Ground state of 3 logarithmic charges on the half-line x > −2 beside 2 fixed charges

3 classical unit charges move on the half-line x > −2, with the pair energy −ln|x − x′|. Each also has the energy U(x) = x − 2 ln|x + 2| − ln|x|, from a uniform field, a charge 2 fixed at −2 and a charge 1 fixed at 0. Find the lowest energy E₀, and how many charges lie on each side of 0.

Bounds, including the cost of any other n, are rounded outwards (lower ones down, upper ones up). Gaps come from the printed bounds.

With the order fixed, and the number n of charges left of 0, every term is convex, so the energy lies above its tangent plane and a stationary point is that sector's minimum. Following Stieltjes, let y = Π(x − x_i). The force on x_i from the other mobile charges is y″/(2y′), and must equal U′ = 1 − 2/(x + 2) − 1/x. So (x² + 2x)y″ + (−2x² + 2x + 4)y′ vanishes at all 3 zeros of y, and is a multiple of y. The leading power fixes the factor as −6x + λ, with λ still free.

Moving −6xy to the left leaves a tridiagonal eigenvalue problem for λ:
1 ↦ 6x
x ↦ 4x² + 2x + 4
x² ↦ 2x³ + 6x² + 12x
x³ ↦ 12x³ + 24x²
The leading minors of λ minus this matrix, by the three-term recursion, are
λ
λ² − 2λ − 24
λ³ − 8λ² − 60λ + 144
λ⁴ − 20λ³ − 12λ² + 960λ − 576

The last has 4 real roots. Each gives a y with a different n, as isolating its zeros in interval arithmetic shows, so every sector is covered. Σx and E use the unrounded zeros.
λ | Σx | zeros | n | E, at least
−6.518 | 9.259 | 0.922, 2.723, 5.613 | 0 | −5.8920
0.609 | 5.695 | −1.151, 1.953, 4.894 | 1 | −6.995541
8.184 | 1.908 | −1.384, −0.634, 3.925 | 2 | −5.4416
17.725 | −2.862 | −1.532, −0.966, −0.365 | 3 | −0.8549
Each sector attains its E, so −6.995541 ≤ E₀ ≤ −6.995540, with n = 1. Any other n costs at least 1.1 more. For n = 1, y ≈ x³ − 5.695x² + 1.676x + 11.00.

Cluster bounds, for comparison. Averaging over all subsets of m charges, E is 6/(m(m − 1)) times the mean energy of a subset in the weaker field tU, with t = (m − 1)/2. The same equation gives a subset's minimum. The last column is the gap per pair, relative to the unit coupling.
m | t | best positions | minimum | factor | lower bound | gap
2 | 1/2 | −1.126, 3.867 | −2.60778 | 3 | −7.824 | 28%